Ground-state bootstrap of coupled anharmonic modes

On the whole of ℝ², with ħ = 1, H = ½(p_x² + p_y²) + V and
  V = 2x² + x⁴ + 0.25y⁴ + 2x²y² − 2xy.
Bound the ground energy E₀ on both sides.

Bounds, including derived ones, are rounded outwards (lower ones down, upper ones up). Widths, growth factors and percentages come from the printed numbers, and keep two significant digits.

The ground state is invariant under (x, y) → (−x, −y). The partial derivatives of V are
  V_x = 4x³ + 4xy² + 4x − 2y
  V_y = 4x²y + y³ − 2x
Stationarity, ⟨[H, O]⟩ = 0, gives
  O = xp_x: ⟨p_x²⟩ = 4⟨x⁴⟩ + 4⟨x²y²⟩ + 4⟨x²⟩ − 2⟨xy⟩
  O = yp_y: ⟨p_y²⟩ = 4⟨x²y²⟩ + ⟨y⁴⟩ − 2⟨xy⟩
  O = xp_y − yp_x: −3⟨xy³⟩ − 2⟨x²⟩ − 4⟨xy⟩ + 2⟨y²⟩ = 0
So E₀ = ⟨ε⟩, with ε = 3x⁴ + 6x²y² + 0.75y⁴ + 4x² − 4xy.

Every state has ⟨O†O⟩ ≥ 0, and the ground state also has ⟨O†[H, O]⟩ ≥ 0, as O cannot lower its energy. For O = ∂_x + W, with a polynomial W, these are ⟨P⟩ ≥ 0 and ⟨N⟩ ≥ 0, where
  P = xV_x + W² − W_x, N = ½V_xx − 2WV_x + 0.5|∇W|², and likewise in the other variables.

From below:
  O = ∂_x + 2.4x − 0.5y: P₁ = 4x⁴ + 4x²y² + 9.76x² − 4.4xy + 0.25y² − 2.4
  O = ∂_y − 0.5x + 0.9y: P₂ = 4x²y² + y⁴ + 0.25x² − 2.9xy + 0.81y² − 0.9
  ε − 0.5P₁ − 0.5P₂ = x⁴ + 2x²y² + 0.25y⁴ − 1.005x² − 0.35xy − 0.53y² + 1.65
This equals 1.33 + vᵀGv, where the positive pivots of G's Gaussian elimination show that it is a sum of squares:
  v = (y², xy, x², 1), G = [0.25, 0, 0.47, −0.265; 0, 1.06, 0, −0.175; 0.47, 0, 1, −0.5025; −0.265, −0.175, −0.5025, 0.32], pivots ≈ 0.25, 1.1, 0.12, 0.010
Hence E₀ ≥ 1.33.

From above:
  O = ∂_x + 3.3x − 0.2y: N₃ = −26.4x⁴ + 1.6x³y − 26.4x²y² + 1.6xy³ − 20.4x² + 14.8xy + 1.2y² + 7.465
  O = ∂_y − 0.2x + 1.9y: N₄ = 1.6x³y − 15.2x²y² + 0.4xy³ − 3.8y⁴ + 1.2x² + 7.6xy + 1.5y² + 1.825
  −ε − 0.15N₃ − 0.25N₄ = 0.96x⁴ − 0.64x³y + 1.76x²y² − 0.34xy³ + 0.2y⁴ − 1.24x² − 0.12xy − 0.555y² − 1.576
This equals −2.1 + vᵀGv:
  v = (y², xy, x², 1), G = [0.2, −0.17, 0.43, −0.2775; −0.17, 0.9, −0.32, −0.06; 0.43, −0.32, 0.96, −0.62; −0.2775, −0.06, −0.62, 0.524], pivots ≈ 0.20, 0.76, 0.033, 0.022
Hence E₀ ≤ 2.1.

Give weight 1 to x and y and weight 2 to each momentum. Both conditions, for all O up to a total weight, and stationarity, for products of two such O, form a semidefinite program in the moments. Its least and greatest ⟨H⟩ bound E₀, and its duals are checked exactly. The width between the bounds is relative to the zero-point energy, E₀ − min V ≈ 1.75.

constraints | free moments | lower | upper | width | seconds
⟨V⟩ with position moments only | 8 | −0.1020 | none | — | 0.02
weight 2, without ⟨O†[H, O]⟩ ≥ 0 | 7 | 1.35 | none | — | 0.02
weight 2 (8 operators) | 7 | 1.35 | 2.04 | 0.39 | 0.05
weight 3 (16 operators) | 15 | 1.6495 | 1.688 | 0.022 | 0.07
weight 4 (30 operators) | 24 | 1.652606 | 1.65301 | 2.3×10⁻⁴ | 0.2
weight 5 (50 operators) | 39 | 1.65262404 | 1.65262478 | 4.2×10⁻⁷ | 0.6
weight 6 (80 operators) | 55 | 1.65262408 | 1.65262410 | 1.1×10⁻⁸ | 2

Trial states give E₀ ≤ 1.720 (Hartree product) and E₀ ≤ 1.65262409 (44 oscillator states a variable). The bootstrap's upper bound passes the first at weight 3.

With constraints left out at weight 4, each bound's distance from the opposite end of the best interval, [1.65262408, 1.65262409], grows by the factor in brackets:

restriction | lower | upper
no product of two momenta | 1.65247 (×8.5) | 1.65338 (×2.0)
no O above weight 2 mixes variables | 1.6427 (×550) | 1.695 (×110)
⟨O†O⟩ only without momenta | 1.45 (×11000) | 1.698 (×120)
⟨O†[H, O]⟩ ≥ 0 only to weight 3, stationarity kept | 1.6495 (×170) | 1.688 (×92)
no O of weight 4 acts on y | 1.65167 (×53) | 1.680 (×71)

The same constraints bound other means. The further columns are uncertified.

mean of | certified at weight 4 | a loose optimum at weight 2, without ⟨O†[H, O]⟩ ≥ 0 | Hartree product state
x² | [0.19275, 0.19293] | 0.23 | 0.18
y² | [0.41300, 0.41390] | 0.63 | 0.38
xy | [0.06260, 0.06301] | 0.13 | 0 within 10⁻⁴
x⁴ | [0.10640, 0.10656] | 0.12 | 0.095
p_x² | [1.37926, 1.37958] | 1.22 | 1.38

O = 0.31x + y − 0.02x³ − 0.06x²y − 0.07xy² has zero mean, ⟨O[H, O]⟩ ≤ 0.5171 and ⟨O²⟩ ≥ 0.4461, so E₁ − E₀ ≤ 1.160 (diagonalization gives 1.150). The variance of x is at least 0.192, so the dipole sum rule makes its polarizability at least 4 × 0.192² ≥ 0.147. A Gaussian with variances 0.18 and 0.37 gives E₀ ≤ 1.7254, above the best upper bound by 4.2% of the zero-point energy.